An electron around a charged core in a ring: local-energy bounds

In effective atomic units, H = −½∇² + 1/r acts in the 2D continuum region 2 < r < 4, with ψ = 0 on both walls. States go as e^(imφ). Bound E, the second level with m = −1, from both sides. Levels are counted within that sector.

Bounds, including intermediate ones, are rounded outwards (lower ones down, upper ones up). Gaps and shortfalls come from the printed numbers.

Since 1/r ≥ 0.25, and the second level without it is at least 4.98, E ≥ 5.230.

Put r = 2 + 2x and write the radial function as f(x). On 0 < x < 1,
  Hf = [−(1 + 2x + x²)f″ − (1 + x)f′ + (5 + 4x)f]/(8 + 16x + 8x²).
The boundary conditions are f(0) = 0 and f(1) = 0. Any such f with one simple node and a bounded local energy e = Hf/f is the second eigenfunction of H − e, with eigenvalue 0, so E lies between the extremes of e. The node is put at x = 1/2. For e to stay finite, f needs f″(0) = −f′(0), f″(1) = −½f′(1) and f″(1/2) = −(2/3)f′(1/2).

The simplest choice is f = 502x − 251x² − 4552x³ + 8273x⁴ − 4752x⁵ + 780x⁶ = x(1 − x)(1 − 2x)(502 + 1255x − 1791x² + 390x³). Then e = (30826 + 63239x + 8665x² − 19254x³ + 1560x⁴)/(4016 + 18072x + 9768x² − 15496x³ − 8088x⁴ + 3120x⁵), which is least near x = 0.52 and greatest at x = 0, so 4.73 ≤ E ≤ 7.68.

Degree 7 allows:
  f = x(1 − x)(1 − 2x)(58 + 145x − 72x² − 233x³ + 142x⁴) = 58x − 29x² − 391x³ + 273x⁴ + 697x⁵ − 892x⁶ + 284x⁷,
  f′ = 58 − 58x − 1173x² + 1092x³ + 3485x⁴ − 5352x⁵ + 1988x⁶,
  f″ = −58 − 2346x + 3276x² + 13940x³ − 26760x⁴ + 11928x⁵,
  (8 + 16x + 8x²)·Hf = 2752x + 2792x² − 20136x³ − 9172x⁴ + 34096x⁵ + 4596x⁶ − 16064x⁷ + 1136x⁸,
  e = (688 + 2762x + 1876x² − 2189x³ − 1795x⁴ + 142x⁵)/(116 + 522x + 552x² − 464x³ − 792x⁴ + 102x⁵ + 284x⁶).
Expand both polynomials in x^j(1 − x)^(6 − j):
j | numerator | denominator | ratio
0 | 688 | 116 | 5.93
1 | 6890 | 1218 | 5.66
2 | 26006 | 4902 | 5.31
3 | 46695 | 9284 | 5.03
4 | 40834 | 8088 | 5.05
5 | 15427 | 2640 | 5.84
6 | 1484 | 320 | 4.64
The denominators are positive, so f has no other zero and e is a weighted mean of the ratios. Rows 6 and 0, rounded outwards, prove 4.63 ≤ E ≤ 5.94.

Degree 9 does better:
  f = x(1 − x)(1 − 2x)(28 + 70x − 8x² − 168x³ + 79x⁴ + 45x⁵ − 26x⁶) = 28x − 14x² − 162x³ − 4x⁴ + 567x⁵ − 528x⁶ − 3x⁷ + 168x⁸ − 52x⁹,
  f′ = 28 − 28x − 486x² − 16x³ + 2835x⁴ − 3168x⁵ − 21x⁶ + 1344x⁷ − 468x⁸,
  f″ = −28 − 972x − 48x² + 11340x³ − 15840x⁴ − 126x⁵ + 9408x⁶ − 3744x⁷,
  (8 + 16x + 8x²)·Hf = 1168x + 2576x² − 10636x³ − 10279x⁴ + 23618x⁵ + 9501x⁶ − 18396x⁷ − 1968x⁸ + 4624x⁹ − 208x¹⁰,
  e = (1168 + 6080x + 5268x² − 6635x³ − 6823x⁴ + 2302x⁵ + 2156x⁶ − 104x⁷)/(224 + 1008x + 1280x² − 912x³ − 2120x⁴ + 280x⁵ + 1144x⁶ − 56x⁷ − 208x⁸).
Expand both polynomials in x^j(1 − x)^(8 − j):
j | numerator | denominator | ratio
0 | 1168 | 224 | 5.214
1 | 15424 | 2800 | 5.509
2 | 80532 | 14608 | 5.513
3 | 218061 | 40480 | 5.387
4 | 333582 | 63480 | 5.255
5 | 292228 | 56104 | 5.209
6 | 141178 | 26784 | 5.271
7 | 34159 | 6560 | 5.207
8 | 3412 | 640 | 5.331
Rows 7 and 2 prove 5.207 ≤ E ≤ 5.513. Subdivision sharpens that to 5.214 ≤ E ≤ 5.435, with e least at x = 0.

The next level in the sector is Δ ≈ 6.17 higher. Polynomials that share a numerical solution's node, near x = 0.5037, are fitted to flatten e about its energy. Checked exactly, they give:
degree | lower | upper | gap/Δ | seconds
8 | 5.21 | 5.41 | 0.032 | 0.02
10 | 5.3203 | 5.3292 | 0.0014 | 0.02
12 | 5.32509 | 5.32529 | 3.2e-5 | 0.03
14 | 5.3251940 | 5.3251970 | 4.9e-7 | 0.06

At E ≈ 5.325 the eigenfunction's series begins x − 0.5x² − 5.93x³ + 2.38x⁴ + 10.4x⁵, and f/28 begins x − 0.5x² − 5.79x³ − 0.143x⁴ + 20.3x⁵. The printed f of degree 9 has ⟨r⟩ ≈ 3.002, against 2.997 for the eigenfunction (both uncertified). Its bounds are 0.036 Δ apart, while its mean energy is only 6.4e-5 Δ below E (from unrounded values). With the node held at 1/2, the fit of degree 14 gives only 5.22 ≤ E ≤ 5.43, a gap of 0.034 Δ. The comparison bound falls short of the best upper bound by 0.015 Δ (potential's minimum).

Local-energy bounds on the same level with ∂ψ/∂r = −σψ at r = 4:
σ | lower | upper
0 | 3.0990 | 3.0991
0.2 | 3.1974 | 3.1975
2 | 3.9238 | 3.9239
∞ (ψ = 0) | 5.3251 | 5.3252